Density-matrix bounds for FBN⁻ as N–B–F bends, (4e, 4o)

The model geometry is linear, with these bond lengths in Å: B–N 1.27; B–F 1.36. From there the angle N–B–F is set to θ = 90°, 105°, 120°, 135°, 150°, 165° and 180°. At each point H is the Coulomb Hamiltonian of 4 electrons in the 4 natural orbitals of a ¹A′ CASSCF/def2-SVP solution, with 9 inner orbitals (8 a′, 1 a″) kept full. This finite model is defined by its integrals in double precision, and its lower bounds say nothing about the continuum.

Orbitals at 165° (Cs labels; main atomic weights):
1 (a″): π(B–N); N 2p 62%, B 2p 36%
2 (a′): in-plane π(B–N); N 2p 60%, B 2p 33%
3 (a′): in-plane π*(B–N); B 2p 45%, N 2p 38%
4 (a″): π*(B–N); B 2p 57%, N 2p 37%

E(θ) is H's lowest singlet eigenvalue, in millihartree (mEh) from −178.423 hartree. The correlation energy will mean its depth below the restricted Hartree–Fock solution of H that is reached from Φ, the closed-shell determinant of these orbitals with most weight in that state. How do the lower bounds hold up along this path, and do MP2 or coupled cluster fall below them?

Energy bounds are rounded outwards (lower ones down, upper ones up), and MP2, CCSD and CCSD(T) energies towards E. The bounds' gaps, and the percentages that follow, come from the printed numbers.

⟨H⟩ is linear in the one- and two-electron density matrices (the moments), so its minimum under conditions that every state obeys is a lower bound, here certified in interval arithmetic. The minimizing moments are called the optimum. With annihilators a, occupations n = a†a and their total N, ⟨B†B⟩ ≥ 0 for any linear combination B of monomials aa (D), a†a† (Q) or a†a (G). For aaa (T1) or a†aa (T2), the three-electron terms cancel in ⟨B†B + BB†⟩ ≥ 0. The moments are spin-invariant, and obey the sum rules ⟨X(N − 4)⟩ = ⟨XS_z⟩ = 0 for X = 1 or a†a.

Full CI gives the trial state Ψ (¹A′), which is numerically exact, so the gaps below are the lower bounds' own slack.
θ | natural occupations | weight of Φ | correlation energy | E ≤
90° | 1.92 1.73 0.28 0.08 | 0.83 | 89.6 | 70.323
105° | 1.93 1.77 0.23 0.07 | 0.85 | 97.5 | 6.975
120° | 1.93 1.83 0.17 0.07 | 0.89 | 92.2 | −31.008
135° | 1.94 1.88 0.12 0.06 | 0.91 | 84.8 | −53.596
150° | 1.94 1.91 0.09 0.06 | 0.93 | 77.4 | −65.839
165° | 1.94 1.94 0.06 0.06 | 0.94 | 71.0 | −70.674
180° | 1.95 1.95 0.05 0.05 | 0.95 | 67.0 | −70.708

Lower bounds, with each gap as a share of the correlation energy:
θ | DQ | DQG | DQG+T1 | DQG+T1+T2
90° | −167 (265%) | 64.67 (6.3%) | 68.913 (1.6%) | 69.993 (0.37%)
105° | −223 (236%) | 1.50 (5.6%) | 5.226 (1.8%) | 6.479 (0.51%)
120° | −252 (240%) | −35.44 (4.8%) | −32.906 (2.1%) | −31.623 (0.67%)
135° | −264 (248%) | −57.10 (4.1%) | −55.449 (2.2%) | −54.252 (0.77%)
150° | −263.7 (256%) | −68.63 (3.6%) | −67.541 (2.2%) | −66.482 (0.83%)
165° | −256.2 (261%) | −72.93 (3.2%) | −72.206 (2.2%) | −71.276 (0.85%)
180° | −251.0 (269%) | −72.670 (2.9%) | −72.196 (2.2%) | −71.278 (0.85%)
mean seconds | 0.02 | 0.04 | 0.05 | 0.1

Next is the DQG optimum, uncertified. An eigenvalue is the least value of a condition's mean square over B with coefficients of norm 1 (– if above −10⁻⁵).
θ | DQG gap | largest difference from Ψ's occupations | T1 eigenvalue | T2 eigenvalue | gap closed by T1
90° | 5.653 | 0.010 | −0.016 | −0.025 | 75%
105° | 5.475 | 0.012 | −0.014 | −0.022 | 68%
120° | 4.432 | 0.014 | −0.011 | −0.017 | 57%
135° | 3.504 | 0.011 | −0.0056 | −0.0097 | 47%
150° | 2.791 | 0.0075 | −0.0029 | −0.0055 | 39%
165° | 2.256 | 0.0053 | −0.0015 | −0.0030 | 32%
180° | 1.962 | 0.0042 | −0.00089 | −0.0018 | 24%

At 90°, where the DQG gap is largest in mEh, Ψ has the leading weights |2200⟩ 0.830, |2020⟩ 0.111, |1111⟩ 0.032 (digits are occupations of that point's natural orbitals, in order). The DQG optimum violates T1, for example on orbitals 1 [π(B–N)], 2, 3 [mixed] and 4 [π*(B–N)]. Take B₁ = a₄↑a₁↓a₁↑ and B₂ = a₃↓a₂↑a₁↑ (braces are anticommutators).
rounded mean of | Ψ | DQG
{B₁†, B₁} = n₁↑n₁↓n₄↑ + (1−n₁↑)(1−n₁↓)(1−n₄↑) = 1 − n₁↑ − n₁↓ − n₄↑ + n₁↑n₁↓ + n₁↑n₄↑ + n₁↓n₄↑ | 0.003 | 0.000
{B₂†, B₂} = n₁↑n₂↑n₃↓ + (1−n₁↑)(1−n₂↑)(1−n₃↓) | 0.002 | −0.001
{B₁†, B₂} = [n₁↑ + (1−n₁↑)]a†₁↓a†₄↑a₃↓a₂↑ = a†₁↓a†₄↑a₃↓a₂↑ | 0.002 | 0.007
The last column's −0.001 for B₂ is already impossible, and the cross term makes it worse. For B = B₁ − B₂, ⟨B†B + BB†⟩ = 0.000 − 0.001 − 2×0.007 = −0.015, against 0.001 in Ψ. Alone, this 2×2 block gives E ≥ 65.76, closing 19% of the gap.

At 165°, Ψ has the leading weights |2200⟩ 0.941, |1111⟩ 0.022, |2020⟩ 0.020. The DQG optimum violates T1, for example on orbitals 1 [π(B–N)], 2 [in-plane π(B–N)], 3 [in-plane π*(B–N)] and 4 [π*(B–N)]. Take B₁ = a₄↑a₂↓a₂↑ and B₂ = a₃↓a₂↑a₁↑.
rounded mean of | Ψ | DQG
{B₁†, B₁} = n₂↑n₂↓n₄↑ + (1−n₂↑)(1−n₂↓)(1−n₄↑) = 1 − n₂↑ − n₂↓ − n₄↑ + n₂↑n₂↓ + n₂↑n₄↑ + n₂↓n₄↑ | 0.0351 | 0.0391
{B₂†, B₂} = n₁↑n₂↑n₃↓ + (1−n₁↑)(1−n₂↑)(1−n₃↓) | 0.0057 | 0.0050
{B₁†, B₂} = −[n₂↑ + (1−n₂↑)]a†₂↓a†₄↑a₃↓a₁↑ = −a†₂↓a†₄↑a₃↓a₁↑ | 0.0141 | 0.0154
In the last column the cross term's size exceeds the Cauchy–Schwarz limit √(0.0391×0.0050) = 0.0140. For B = B₁ − 3B₂, ⟨B†B + BB†⟩ = 0.0391 + 9×0.0050 − 6×0.0154 = −0.0083, against 0.0018 in Ψ. Alone, this 2×2 block gives E ≥ −72.588, closing 15% of the gap.

That optimum also violates T2, for example on orbitals 1 [π(B–N)], 2 [in-plane π(B–N)], 3 [in-plane π*(B–N)] and 4 [π*(B–N)]. Take B₁ = a†₄↓a₃↓a₃↑ and B₂ = a†₁↓a₃↓a₂↑.
rounded mean of | Ψ | DQG
{B₁†, B₁} = n₃↑n₃↓(1−n₄↓) + (1−n₃↑)(1−n₃↓)n₄↓ = n₄↓ + n₃↑n₃↓ − n₃↑n₄↓ − n₃↓n₄↓ | 0.0359 | 0.0392
{B₂†, B₂} = (1−n₁↓)n₂↑n₃↓ + n₁↓(1−n₂↑)(1−n₃↓) | 0.0064 | 0.0050
{B₁†, B₂} = [n₃↓ + (1−n₃↓)]a†₁↓a†₃↑a₄↓a₂↑ = a†₁↓a†₃↑a₄↓a₂↑ | −0.0141 | −0.0154
In the last column the cross term's size exceeds the Cauchy–Schwarz limit √(0.0392×0.0050) = 0.0140. For B = B₁ + 3B₂, ⟨B†B + BB†⟩ = 0.0392 + 9×0.0050 − 6×0.0154 = −0.0082, against 0.0089 in Ψ. Alone, this 2×2 block gives E ≥ −72.84, closing 4.0% of the gap.

At 180°, Ψ has the leading weights |2200⟩ 0.947, |1111⟩ 0.021, |0220⟩ 0.015. The DQG optimum violates T2, for example on orbitals 1, 2 [π(B–N)] and 3, 4 [π*(B–N)]. Take B₁ = a†₄↓a₃↑a₂↑ and B₂ = a†₂↓a₂↑a₁↑.
rounded mean of | Ψ | DQG
{B₁†, B₁} = n₂↑n₃↑(1−n₄↓) + (1−n₂↑)(1−n₃↑)n₄↓ = n₄↓ + n₂↑n₃↑ − n₂↑n₄↓ − n₃↑n₄↓ | 0.0301 | 0.0334
{B₂†, B₂} = n₁↑n₂↑(1−n₂↓) + (1−n₁↑)(1−n₂↑)n₂↓ | 0.0065 | 0.0063
{B₁†, B₂} = −[n₂↑ + (1−n₂↑)]a†₂↓a†₃↑a₄↓a₁↑ = −a†₂↓a†₃↑a₄↓a₁↑ | 0.0140 | 0.0153
For B = B₁ − 2B₂, the last column gives ⟨B†B + BB†⟩ = 0.0334 + 4×0.0063 − 4×0.0153 = −0.0026, against 0.0001 in Ψ. Alone, this 2×2 block, the better of two tried, gives E ≥ −72.418, closing 13% of the gap.

MP2, CCSD (iterated from the CISD amplitudes) and CCSD(T) are floating-point values for the same H, on the restricted Hartree–Fock solution that Φ relaxes to.
θ | HOMO–LUMO gap (hartree) | MP2 | CCSD | CCSD(T)
90° | 0.41 | 115.3 | 77.1 | 71.34
105° | 0.44 | 39.0 | 9.8 | 8.00
120° | 0.49 | −8.9 | −29.46 | −29.86
135° | 0.56 | −36.8 | −52.45 | −52.59
150° | 0.63 | −52.0 | −64.92 | −65.03
165° | 0.70 | −58.7 | −69.96 | −70.02
180° | 0.75 | −60.5 | −70.08 | −70.11
All the values shown lie above the upper bounds, and so above E.

One point's lower bound and another's upper bound enclose E(90°) − E(180°), which the trial energies put at 141.031.
conditions | at least | at most | width over that
DQG | 64.67 − (−70.708) = 135.378 | 70.323 − (−72.670) = 142.993 | 5.4%
DQG+T1 | 68.913 − (−70.708) = 139.621 | 70.323 − (−72.196) = 142.519 | 2.1%
DQG+T1+T2 | 69.993 − (−70.708) = 140.701 | 70.323 − (−71.278) = 141.601 | 0.64%
Even the last rung cannot show that 180° is lower than 165°.